Rabi model: bounds on ⟨a†a⟩

A doublet (σz = ±1, σ₊ = σ₋† = |↑⟩⟨↓|) couples to an untruncated oscillator a. In units of a's quantum,
H = a†a + 2.5σz + 0.8(a + a†)(σ₊ + σ₋).
Enclose ⟨a†a⟩ in the lowest of the states that H connects to |0,↓⟩ (no quanta).

Bounds are rounded outwards (lower ones down, upper ones up), and pivots are rounded down. Widths come from the printed numbers.

aσ₊ annihilates |0,↓⟩, and a†σ₊ and a†σ₋ alternately generate |0,↓⟩, |1,↑⟩, |2,↓⟩, |3,↑⟩, |4,↓⟩, …. In this chain d(n) = ⟨n|H|n⟩ and β(n) = ⟨n−1|H|n⟩², counting sites from 0.
|2j,↓⟩: d(2j) = 2j − 2.5, β(2j) = 0.64(2j).
|2j+1,↑⟩: d(2j+1) = (2j+1) + 2.5 = 2j + 3.5, β(2j+1) = 0.64(2j+1).
Thus d = −2.5, 3.5, −0.5, 5.5, 1.5, 7.5, 3.5, 9.5, … and β = 0, 0.64, 1.28, 1.92, 2.56, 3.2, 3.84, 4.48, ….

The lowest state is a trial state for H + εa†a, whose lowest level therefore obeys E(ε) ≤ E(0) + ε⟨a†a⟩. So E(0) is needed from above, and E(±ε) from below. The state ψ = (100, −15, 9, −2, 1) has Σψ² = 10311 and Σdψ² = −25000 + 787.5 − 40.5 + 22 + 1.5 = −24229.5, and the links subtract 2(1500√0.64 + 135√1.28 + 18√1.92 + 2√2.56) ≥ 2761.7, so ⟨H⟩ ≤ (−24229.5 − 2761.7)/10311 ≤ −2.6177. Its own value of a†a, (225 + 162 + 12 + 4)/10311 ≈ 0.0391, is no bound.

For ε = 0.05, d(2j) = 2.1j − 2.5 and d(2j+1) = 2.1j + 3.55. For any weight q > 0, a link can lower the energy by at most qψ(n)² + (β/q)ψ(n−1)², by a completed square. So H ≥ diag R, with R(n) = d(n) − q(n) − β(n+1)/q(n+1) and q(0) = 0. The weights q(2j) = 0.64(2j) and q(2j+1) = 0.8(2j+1) give
R(2j) = 2.1j − 2.5 − 0.64(2j) − 0.8 = 0.82j − 3.3,
R(2j+1) = 2.1j + 3.55 − 0.8(2j+1) − 1 = 0.5j + 1.75.
Beyond site 4, R(n) ≥ R(6) = −0.84 ≥ x = −2.6162, so there the pivots of H − x, eliminated inwards by p(n) = d(n) − x − β(n+1)/p(n+1), are at least q(n). From q(5) = 4, rounding down:
p(4): 4.3162 − 3.2/4 → 3.5162
p(3): 8.2662 − 2.56/3.5162 → 7.5381
p(2): 2.2162 − 1.92/7.5381 → 1.9614
p(1): 6.1662 − 1.28/1.9614 → 5.5136
p(0): 0.1162 − 0.64/5.5136 → 0.0001
All are positive, so E(0.05) ≥ −2.6162.

For ε = −0.05, d(2j) = 1.9j − 2.5 and d(2j+1) = 1.9j + 3.45. The same q gives R(2j) = 0.62j − 3.3 and R(2j+1) = 0.3j + 1.65. Beyond site 4, R(n) ≥ R(6) = −1.44 ≥ x = −2.62, and from q(5) = 4:
p(4): 3.92 − 3.2/4 → 3.12
p(3): 7.97 − 2.56/3.12 → 7.1494
p(2): 2.02 − 1.92/7.1494 → 1.7514
p(1): 6.07 − 1.28/1.7514 → 5.3391
p(0): 0.12 − 0.64/5.3391 → 0.0001
So E(−0.05) ≥ −2.62.

Hence ⟨a†a⟩ ≥ (−2.6162 + 2.6177)/0.05 = 0.03 and ⟨a†a⟩ ≤ (−2.6177 + 2.62)/0.05 = 0.046. With more digits in the energies, and ⟨a†a⟩ ≈ 0.0377 as the scale:
last site kept | ε | lower | upper | width/⟨a†a⟩
2 | ±0.1 | −0.03 | 0.15 | 4.8
2 | ±0.01 | −0.75 | 0.86 | 43
2 | ±0.001 | −8.0 | 8.1 | 427
4 | ±0.1 | 0.0346 | 0.0419 | 0.19
4 | ±0.01 | 0.0334 | 0.0423 | 0.24
4 | ±0.001 | −0.003 | 0.079 | 2.2
8 | ±0.1 | 0.0349 | 0.0413 | 0.17
8 | ±0.01 | 0.03738 | 0.03800 | 0.016
8 | ±0.001 | 0.037657 | 0.037720 | 0.0017

The curvature −E″(0) ≈ 0.062 adds about 0.062|ε| to the width at small ε, while errors in the energies are divided by |ε|. From the row with last site 8 and ε = ±0.001, 0.037657 ≤ ⟨a†a⟩ ≤ 0.037720.